Temple–Kato bounds from the top down for a particle on the 3-sphere

(a) A particle on the unit 3-sphere has H = −∇² + V with V = 4 cos θ + (1/2) cos²θ (ħ²/2m = 1), where θ is the angle from a pole. E₀ < E₁ < … are its levels among functions of θ alone. Starting from a crude lower bound on E₂, enclose E₁ and then E₀.
(b) As in (a), with V = 4 cos θ + 2 cos²θ.
(c) As in (a), with V = 4 cos θ + 4 cos²θ.

Bounds are rounded outwards (lower ones down, upper ones up), and energy variances are rounded up. Gaps and percentages come from the rounded numbers as printed.

(a) Here ∇²ψ = ψ″ + 2ψ′ cot θ, with weight sin²θ. With c = cos θ ∈ [−1, 1], V = c²/2 + 4c.

Without V, level n is n(n + 2). Since
  V + 7/2 = c²/2 + 4c + 7/2 = (c + 1)(c/2 + 7/2) ≥ 0
min–max gives E₂ ≥ 8 − 7/2 = 9/2.

Write η for a state's mean energy and σ² for its variance. For χ = 1/2 + c − 3c²/4, (H − 4)χ = −3c⁴/8 − 5c³/2 + 5c²/4 + c − 1/2. Averaging over the normalized measure, ⟨cⁿ⁺²⟩/⟨cⁿ⟩ = (n + 1)/(n + 4) and odd moments vanish, so ⟨c²⟩ = 1/4, ⟨c⁴⟩ = 1/8, ⟨c⁶⟩ = 5/64 and ⟨c⁸⟩ = 7/128. Then
  ‖χ‖² = ⟨9c⁴/16 − 3c³/2 + c²/4 + c + 1/4⟩ = 9/128 + 1/16 + 1/4 = 49/128
  (χ, (H − 4)χ) = ⟨9c⁶/32 + 3c⁵/2 − 29c⁴/8 − 3c³/4 + 2c² − 1/4⟩ = 45/2048 − 29/64 + 1/2 − 1/4 = −371/2048
  ‖(H − 4)χ‖² = ⟨9c⁸/64 + 15c⁷/8 + 85c⁶/16 − 7c⁵ − 49c⁴/16 + 5c³ − c²/4 − c + 1/4⟩ = 63/8192 + 425/1024 − 49/128 − 1/16 + 1/4 = 1863/8192
so η₁ = 4 + (−371/2048)/(49/128) = 395/112 and σ₁² = (1863/8192)/(49/128) − (53/112)² < 0.371. As (H − E₁)(H − 9/2) ≥ 0, E₁ ≥ 395/112 − 0.371/(9/2 − 395/112) > 3.1455.

Now E₁ ≥ 3 serves in Temple's inequality for the lowest level. For ψ = 1 − 11c/10 + 2c²/5, (H + 1)ψ = c⁴/5 + 21c³/20 − 3c²/10 − 2c/5 + 1/5. With the same moments,
  ‖ψ‖² = ⟨4c⁴/25 − 22c³/25 + 201c²/100 − 11c/5 + 1⟩ = 1/50 + 201/400 + 1 = 609/400
  (ψ, (H + 1)ψ) = ⟨2c⁶/25 + c⁵/5 − 43c⁴/40 + 61c³/50 + 11c²/50 − 31c/50 + 1/5⟩ = 1/160 − 43/320 + 11/200 + 1/5 = 203/1600
  ‖(H + 1)ψ‖² = ⟨c⁸/25 + 21c⁷/50 + 393c⁶/400 − 79c⁵/100 − 67c⁴/100 + 33c³/50 + c²/25 − 4c/25 + 1/25⟩ = 7/3200 + 393/5120 − 67/800 + 1/100 + 1/25 = 1157/25600
so η = −1 + (203/1600)/(609/400) = −11/12 and σ² = (1157/25600)/(609/400) − (1/12)² < 0.0228. Thus E₀ ≥ −11/12 − 0.0228/(3 + 11/12) > −0.9225.

Since E₀ ≤ −11/12, also (H + 11/12)(H − E₁) ≥ 0, and χ gives Kato's E₁ ≤ 395/112 + 0.371/(395/112 + 11/12) < 3.6103.

So −0.9225 ≤ E₀ ≤ −0.9166, a gap of 0.23% of the zero-point energy (2.58). Numerically (uncertified) E₀ ≈ −0.92015. On the same scale the lower bound misses it by 0.091%, and the upper by 0.14%. The interval 3.1455 ≤ E₁ ≤ 3.6103, around the numerical 3.48642, is 11% of the numerical spacing.

(b) With c = cos θ ∈ [−1, 1], V = 2c² + 4c.

Without V, level n is n(n + 2). Since
  V + 2 = 2c² + 4c + 2 = 2(c + 1)² ≥ 0
min–max gives E₂ ≥ 8 − 2 = 6.

For χ = 1/2 + c − c², (H − 4)χ = −2c⁴ − 2c³ + c² + c. Averaging over the normalized measure, ⟨cⁿ⁺²⟩/⟨cⁿ⟩ = (n + 1)/(n + 4) and odd moments vanish, so ⟨c²⟩ = 1/4, ⟨c⁴⟩ = 1/8, ⟨c⁶⟩ = 5/64 and ⟨c⁸⟩ = 7/128. Then
  ‖χ‖² = ⟨c⁴ − 2c³ + c + 1/4⟩ = 1/8 + 1/4 = 3/8
  (χ, (H − 4)χ) = ⟨2c⁶ − 4c⁴ − c³ + 3c²/2 + c/2⟩ = 5/32 − 1/2 + 3/8 = 1/32
  ‖(H − 4)χ‖² = ⟨4c⁸ + 8c⁷ − 8c⁵ − 3c⁴ + 2c³ + c²⟩ = 7/32 − 3/8 + 1/4 = 3/32
so η₁ = 4 + (1/32)/(3/8) = 49/12 and σ₁² = (3/32)/(3/8) − (1/12)² = 35/144. As (H − E₁)(H − 6) ≥ 0, E₁ ≥ 49/12 − (35/144)/(6 − 49/12) = 91/23 > 3.9565.

Now E₁ ≥ 19/5 serves in Temple's inequality for the lowest level. For ψ = 1 − c + c²/4, Hψ = c⁴/2 − c³ + c − 1/2. With the same moments,
  ‖ψ‖² = ⟨c⁴/16 − c³/2 + 3c²/2 − 2c + 1⟩ = 1/128 + 3/8 + 1 = 177/128
  (ψ, Hψ) = ⟨c⁶/8 − 3c⁵/4 + 3c⁴/2 − 3c³/4 − 9c²/8 + 3c/2 − 1/2⟩ = 5/512 + 3/16 − 9/32 − 1/2 = −299/512
  ‖Hψ‖² = ⟨c⁸/4 − c⁷ + c⁶ + c⁵ − 5c⁴/2 + c³ + c² − c + 1/4⟩ = 7/512 + 5/64 − 5/16 + 1/4 + 1/4 = 143/512
so η = (−299/512)/(177/128) = −299/708 and σ² = (143/512)/(177/128) − (299/708)² < 0.0237. Thus E₀ ≥ −299/708 − 0.0237/(19/5 + 299/708) > −0.4280.

Since E₀ ≤ −299/708, also (H + 299/708)(H − E₁) ≥ 0, and χ gives Kato's E₁ ≤ 49/12 + (35/144)/(49/12 + 299/708) = 31675/7656 < 4.1373.

So −0.4280 ≤ E₀ ≤ −0.4223, a gap of 0.36% of the zero-point energy (1.58). Numerically (uncertified) E₀ ≈ −0.42453. On the same scale the lower bound misses it by 0.22%, and the upper by 0.14%. The interval 3.9565 ≤ E₁ ≤ 4.1373, around the numerical 4.06599, is 4.0% of the numerical spacing.

(c) With c = cos θ ∈ [−1, 1], V = 4c² + 4c.

Without V, level n is n(n + 2). Since
  V + 1 = 4c² + 4c + 1 = 4(c + 1/2)² ≥ 0
min–max gives E₂ ≥ 8 − 1 = 7.

For χ = 2/5 + c − 4c²/5, (H − 5)χ = −16c⁴/5 + 4c³/5 + 16c²/5 − 2c/5 − 2/5. Averaging over the normalized measure, ⟨cⁿ⁺²⟩/⟨cⁿ⟩ = (n + 1)/(n + 4) and odd moments vanish, so ⟨c²⟩ = 1/4, ⟨c⁴⟩ = 1/8, ⟨c⁶⟩ = 5/64 and ⟨c⁸⟩ = 7/128. Then
  ‖χ‖² = ⟨16c⁴/25 − 8c³/5 + 9c²/25 + 4c/5 + 4/25⟩ = 2/25 + 9/100 + 4/25 = 33/100
  (χ, (H − 5)χ) = ⟨64c⁶/25 − 96c⁵/25 − 76c⁴/25 + 96c³/25 + 6c²/5 − 14c/25 − 4/25⟩ = 1/5 − 19/50 + 3/10 − 4/25 = −1/25
  ‖(H − 5)χ‖² = ⟨256c⁸/25 − 128c⁷/25 − 496c⁶/25 + 192c⁵/25 + 304c⁴/25 − 16c³/5 − 12c²/5 + 8c/25 + 4/25⟩ = 14/25 − 31/20 + 38/25 − 3/5 + 4/25 = 9/100
so η₁ = 5 + (−1/25)/(33/100) = 161/33 and σ₁² = (9/100)/(33/100) − (4/33)² = 281/1089. As (H − E₁)(H − 7) ≥ 0, E₁ ≥ 161/33 − (281/1089)/(7 − 161/33) = 333/70 > 4.757.

Now E₁ ≥ 14/3 serves in Temple's inequality for the lowest level. For ψ = 1 − 3c/4, Hψ = −3c³ + c² + 7c/4. With the same moments,
  ‖ψ‖² = ⟨9c²/16 − 3c/2 + 1⟩ = 9/64 + 1 = 73/64
  (ψ, Hψ) = ⟨9c⁴/4 − 15c³/4 − 5c²/16 + 7c/4⟩ = 9/32 − 5/64 = 13/64
  ‖Hψ‖² = ⟨9c⁶ − 6c⁵ − 19c⁴/2 + 7c³/2 + 49c²/16⟩ = 45/64 − 19/16 + 49/64 = 9/32
so η = (13/64)/(73/64) = 13/73 and σ² = (9/32)/(73/64) − (13/73)² = 1145/5329. Thus E₀ ≥ 13/73 − (1145/5329)/(14/3 − 13/73) = 128/983 > 0.130.

Since E₀ ≤ 13/73, also (H − 13/73)(H − E₁) ≥ 0, and χ gives Kato's E₁ ≤ 161/33 + (281/1089)/(161/33 − 13/73) = 55869/11324 < 4.934.

So 0.130 ≤ E₀ ≤ 0.179, a gap of 4.2% of the zero-point energy (1.16). Numerically (uncertified) E₀ ≈ 0.1584. On the same scale the lower bound misses it by 2.4%, and the upper by 1.8%. The interval 4.757 ≤ E₁ ≤ 4.934, around the numerical 4.8530, is 3.8% of the numerical spacing.